Weighted clusters for the spin-1/2 XXZ model on the triangle-decorated hexagonal close-packed lattice, J = (0.5, 0.5, 1, 1), Δ = 0.5

Spins 1/2 sit on the infinite hexagonal close-packed lattice with an extra site joined to both ends of every bond. Its 3D cell has 14 sites (A1, A2, B1 to B6, C1 to C6), and A1(1,0,0) is A1 shifted by (1,0,0) cells. Each cell's 36 bonds form four symmetry classes:
class 1, J₁ = 0.5: A1–A1(1,0,0), A1–A1(0,1,0), A1–A1(1,1,0), A2–A2(1,0,0), A2–A2(0,1,0), A2–A2(1,1,0) (original bonds, making sheets)
class 2, J₂ = 0.5: A1–B1, A1–B1(1,1,0), A1–B5, A1–B5(1,0,0), A1–B6, A1–B6(0,−1,0), A2–B2, A2–B2(0,−1,0), A2–B3, A2–B3(−1,0,0), A2–B4, A2–B4(−1,−1,0) (making sheets)
class 3, J₃ = 1: A1–A2, A1–A2(−1,0,0), A1–A2(0,1,0), A1–A2(0,0,−1), A1–A2(−1,0,−1), A1–A2(0,1,−1) (original bonds, making a connected net)
class 4, J₄ = 1: A1–C1(−1,0,−1), A1–C2, A1–C3(0,1,−1), A1–C4(0,0,−1), A1–C5(−1,0,0), A1–C6, A2–C1, A2–C2(0,−1,0), A2–C3, A2–C4, A2–C5, A2–C6 (making a connected net)
H = Σ J (SˣᵢSˣⱼ + SʸᵢSʸⱼ + Δ SᶻᵢSᶻⱼ) counts each bond once, with Δ = 0.5 and ħ = 1. Bound the ground-state energy per site, e.

Bounds are rounded outwards (lower ones down, upper ones up). Gaps and percentages come from the printed numbers.

Let t₁, t₂, t₃, t₄ be the means of ⟨SˣSˣ + SʸSʸ⟩ over each class and z₁, z₂, z₃, z₄ those of ⟨SᶻSᶻ⟩ over each class. Then e = (3/14)t₁ + (3/7)t₂ + (3/7)t₃ + (6/7)t₄ + (3/28)z₁ + (3/14)z₂ + (3/14)z₃ + (3/7)z₄. One bond splits by its total Sᶻ, with levels −0.3125, 0.1875, 0.0625 in classes 1 and 2; −0.625, 0.375, 0.125 in classes 3 and 4. Term by term, e ≥ −(9/7) × 0.3125 − (9/7) × 0.625 > −1.2054.

Any state bounds e from above. These repeat a unit along the given cell vectors, perhaps with commuting or disjoint gates on top, so that interval arithmetic can evaluate them on the infinite lattice.
optimized unit | repeated by | e ≤
28 unentangled spins | (1,2,0) (1,1,−1) (1,0,0) | −0.2232
28 spins with 72 commuting gates exp(−iθSᶻSᶻ), one a bond, in local axes | (1,2,0) (1,1,−1) (1,0,0) | −0.2489
one 16-site and twelve 1-site clusters | (1,2,0) (1,0,0) (0,0,1) | −0.2380
one 16-site and twelve 1-site clusters joined by three 4-site gates | (1,2,0) (1,0,0) (0,0,1) | −0.2437

For Anderson's cluster bound, spread one cell's total couplings, 3 for t₁, 6 for t₂, 6 for t₃, 12 for t₄, 1.5 for z₁, 3 for z₂, 3 for z₃ and 6 for z₄, over the matching terms in a cluster, to make an operator W. Averaged over its symmetry copies, ⟨W⟩ = 14e in the ground state, so e ≥ λ/14 for its lowest eigenvalue λ. The weights can be tuned, and other terms added with weights that cancel over equivalent places, since neither changes that average. These are five of 37 clusters tried with tuned weights, each the best trade-off of bound and simplicity in its size range, except III, picked as a weaker contrast:
I, a class-4 bond with six of its 23 neighbours: A1, C1(−1,0,−1), A2(−1,0,−1), C5(−1,0,0), A1(−1,0,0), A1(−1,−1,0), B1, B5
II, B1 with its two neighbours and seven further sites: B1, A1(−1,−1,0), A1, A1(−1,0,0), B5, B6(−1,−1,0), A2(−1,0,0), A2(−1,0,−1), C5(−1,0,0), C1(−1,0,−1)
III, a tetrahedron with seven of its 67 neighbours: A1, A2, A2(−1,0,0), A2(0,1,0), A1(0,0,1), C2, C6, C5(−1,0,0), B2, B3(−1,0,0), B4(−1,0,0)
IV, B1 with its two neighbours and nine further sites: B1, A1, A1(−1,−1,0), A1(−1,0,0), A2(−1,0,0), A2(−1,0,−1), B5, B6(−1,−1,0), C5(−1,0,0), C1(−1,0,−1), C2(−1,−1,0), C3(−1,0,−1)
V, a class-1 triangle with eleven of its 56 neighbours: A1, A1(1,0,0), A1(0,−1,0), A2, A2(0,0,−1), B1(1,0,0), B5(1,0,0), B6(0,−1,0), C5, C6, C1(0,0,−1), C2(0,−1,0), C3(0,0,−1), C4(0,0,−1)

The table has certified lower bounds on e, with the number of free weights in brackets. The gap is from a row's best bound to the best trial state's energy, relative to that energy's magnitude, 0.2489.
cluster | sites | bonds by class | equal weights | tuned weights | added pair terms | added four-site terms | gap | seconds
I | 8 | 3+4+3+3 | −0.5215 | −0.3680 (10) | −0.3624 (14) | −0.3565 (101) | 43% | 0.8
II | 10 | 3+6+6+4 | −0.4838 | −0.3488 (10) | −0.3473 (16) | not run | 40% | 1
III | 11 | 3+6+6+6 | −0.4281 | −0.3600 (4) | −0.3593 (6) | not run | 44% | 0.7
IV | 12 | 3+6+6+8 | −0.3911 | −0.3438 (10) | −0.3428 (20) | not run | 38% | 3
V | 14 | 3+6+6+12 | −0.3423 | −0.3395 (2) | none free | not run | 36% | 4
On V, tuned weights close 3.0% of the gap from −0.3423 and added pair terms none. The 10 sites of II beat the 11 of III by 0.012.

Number the sites of V from 1 to 14. Each row's terms share its weight evenly.
for | terms | equal weight | mean in a ground state of that W | tuned weight
t₁ | 1–2, 1–3, 2–3 | 3 | 0.057 | 3
t₂ | 1–7, 1–8, 2–6, 2–7, 3–6, 3–8 | 6 | −0.245 | 6
t₃ | 1–4, 1–5, 2–4, 2–5, 3–4, 3–5 | 6 | 0.041 | 6
t₄ | 1–10, 1–14, 2–9, 2–11, 3–12, 3–13 | 6 | −0.220 | 6.8
t₄ | 4–9, 4–10, 4–12, 5–11, 5–13, 5–14 | 6 | −0.261 | 5.2
z₁ | 1–2, 1–3, 2–3 | 1.5 | 0.004 | 1.5
z₂ | 1–7, 1–8, 2–6, 2–7, 3–6, 3–8 | 3 | −0.093 | 3
z₃ | 1–4, 1–5, 2–4, 2–5, 3–4, 3–5 | 3 | 0.004 | 3
z₄ | 1–10, 1–14, 2–9, 2–11, 3–12, 3–13 | 3 | −0.082 | 4.3
z₄ | 4–9, 4–10, 4–12, 5–11, 5–13, 5–14 | 3 | −0.114 | 1.7
Equal weights let t₄ be −0.261 on 4–9 but −0.220 on the equivalent 1–10. Tuning gives these two terms the weights 0.87 and 1.1, and both means become −0.253 in a mixture of the tuned W's lowest states. For total Sᶻ = 0, 1, 2, 3, 4, W's lowest levels are −4.7521, −4.7384, −4.7056, −4.4512, −4.0536, and no other sector goes below the least of them. With these rounded weights, interval Cholesky factorization proves W ≥ −4.7521, so e ≥ −0.3395.

So −0.3395 ≤ e ≤ −0.2489, which is 0.0257 to 0.1163 below the unentangled state's −0.2232.
uncertified mean | optimum of cluster V | best trial state | difference × coefficient in e
t₁ | 0.0292 | 0.0832 | 0.0116
t₂ | −0.2173 | −0.1990 | 0.0078
t₃ | 0.0559 | −0.0912 | −0.0630
t₄ | −0.2528 | −0.1414 | 0.0955
z₁ | −0.0080 | 0.0009 | 0.0010
z₂ | −0.0758 | −0.0213 | 0.0117
z₃ | 0.0102 | −0.0117 | −0.0047
z₄ | −0.1047 | −0.0333 | 0.0306
The last column adds up to 0.0905, which differs from cluster V's gap of 0.0906 owing to rounding.

Retuning cluster IV, without added terms, at other values of Δ gives these bounds, beside some of its uncertified means:
Δ | e ≥ | z₁ | z₂ | z₃ | z₄
−0.1 | −0.2751 | 0.01 | −0.06 | 0.02 | −0.11
0.1 | −0.2969 | −0.0001 | −0.06 | 0.02 | −0.11
0.3 | −0.3199 | −0.01 | −0.06 | 0.01 | −0.11
0.7 | −0.3687 | −0.02 | −0.07 | 0.01 | −0.11
0.9 | −0.3944 | −0.03 | −0.07 | 0.01 | −0.12
1.3 | −0.4499 | 0.01 | −0.10 | 0.03 | −0.13
Used as a trial state at another Δ, the original ground state has energy e + ((3/14)z₁ + (3/7)z₂ + (3/7)z₃ + (6/7)z₄)(Δ − 0.5), which can't be below that row's bound. Since e ≤ −0.2489, Δ = 1.3 gives (3/14)z₁ + (3/7)z₂ + (3/7)z₃ + (6/7)z₄ ≥ (−0.4499 + 0.2489)/0.8 ≥ −0.252 and Δ = −0.1 gives (3/14)z₁ + (3/7)z₂ + (3/7)z₃ + (6/7)z₄ ≤ (−0.2751 + 0.2489)/(−0.6) ≤ 0.044.